Gap of an XYZ ferromagnet at its factorizing field on the rectangular lattice

Spins ½ sit on the rectangular lattice (each site has 2 horizontal bonds and 2 vertical bonds). H sums a term h over the bonds: P + 3Q on horizontal bonds and P + Q on vertical bonds, where P projects on |↑↑⟩ − 2|↓↓⟩ and Q on the singlet. Bound the least nonzero level Δ in the limit of large tori.

All bounds are rounded outwards (lower ones down, upper ones up). The percentage width comes from the printed bounds.

In Pauli matrices, h = 1 − (19/20)XX′ − (11/20)YY′ − (1/2)ZZ′ − (3/20)(Z + Z′) on horizontal bonds and h = 1/2 − (9/20)XX′ − (1/20)YY′ − (3/20)(Z + Z′) on vertical bonds. The two uniform products of |↑⟩ ± (√2/2)|↓⟩ have zero energy, and overlap by 1/3 per site.

Upper bounds. Call one ground state's spin 0 and the orthogonal spin 1. Then h on horizontal bonds gives 01 the energy 19/10 and 11 the energy 1/5, with amplitude −11/10 for 01 ↔ 10 and −√2/5 for 01 ↔ 11; h on vertical bonds gives 01 the energy 9/10 and 11 the energy 1/5, with amplitude −1/10 for 01 ↔ 10 and −√2/5 for 01 ↔ 11. Waves of a few flips become orthogonal to both ground states on large tori. One flip spread evenly over all sites costs 2 × 4/5 + 2 × 4/5 = 16/5. The normalized uniform waves of one flip, two on horizontal bonds and two on vertical bonds have the matrix [[16/5,−2√2/5,−2√2/5], [−2√2/5,38/5,0], [−2√2/5,0,48/5]], whose lowest level gives Δ ≤ 3.09. Bloch waves of all configurations within 1, 2 moves of one flip (3, 13 per cell, 0.03 s) give 3.09, 3.05, and 96.0% of the best one's weight is on single flips. Allowing up to 5 moves gains nothing in the first 3 digits.

Lower bounds come from H² ≥ γH. In H², products of disjoint bonds are ≥ 0, and adjacent ones obey {h,h′} ≥ −c(h + h′), with c set by the worse parity sector of three spins:
horizontal then horizontal, on ↓↑↑, ↑↓↑, ↑↑↓, ↓↓↓: h + h′ = [[17,−15,0,−4], [−15,30,−15,0], [0,−15,17,−4], [−4,0,−4,16]]/10, {h,h′} = [[60,−255,241,−92], [−255,450,−255,120], [241,−255,60,−92], [−92,120,−92,128]]/100, c = 181/170
horizontal then vertical, on ↓↑↑, ↑↓↑, ↑↑↓, ↓↓↓: h + h′ = [[17,−15,0,−4], [−15,20,−5,0], [0,−5,7,−4], [−4,0,−4,16]]/10, {h,h′} = [[60,−105,91,−92], [−105,150,−85,80], [91,−85,20,−52], [−92,80,−52,128]]/100, c = 0.5162 ≤ 0.517
vertical then vertical, on ↑↑↑, ↓↓↑, ↓↑↓, ↑↓↓: h + h′ = [[4,−4,0,−4], [−4,13,−5,0], [0,−5,10,−5], [−4,0,−5,13]]/10, {h,h′} = [[8,−28,40,−28], [−28,80,−65,41], [40,−65,50,−65], [−28,41,−65,80]]/100, c = 3/10
Also h ≤ h² ≤ 3h on horizontal bonds and h² = h on vertical bonds. So the weakest bonds, the horizontal ones, are left with γ = 1 − 4 × 0.517 − 2 × 181/170 ≈ −3.2, which proves nothing.

Knabe's argument squares the star of bonds at each site, which counts each adjacent pair once and each h² twice. The star of 4 has gap ≥ 0.803. Then the weakest bonds, the horizontal ones, are left with γ = 0.803 + 0.803 − 3 ≈ −1.4, which proves nothing.
The squares of bonds have gap ≥ 1.207 (a root of 25x⁴ − 350x³ + 1582x² − 2802x + 1640). Square each instead, correct the count of h², and pay c for the adjacent pairs left over. Then the weakest bonds, the horizontal ones, are left with γ = 2 × 1.207 − 3 − 2 × 181/170 ≈ −2.7, which proves nothing.

A semidefinite program instead splits H² − γH, sharing out its nearby products and each P and Q among clusters so that every cluster's operator is ≥ 0:
clusters added | shapes so far | unknown weights | Δ ≥ | seconds
three connected sites | 3 | 8 | fails (≈ −1.5) | 0.01
a site with its neighbours and all their mutual bonds | 4 | 15 | 0.568 | 0.03
loops of 4 sites | 5 | 22 | 1.13 | 0.04
all connected sets of 4 | 13 | 76 | 1.15 | 0.09
all connected sets of 5 | 33 | 324 | 1.59 | 0.4
two loops with a common bond, up to 7 sites | 35 | 352 | 2.06 | 0.5
Without the products of disjoint bonds, the last row would give 0.568.

So 2.06 ≤ Δ ≤ 3.05, a width of 32% of the upper bound.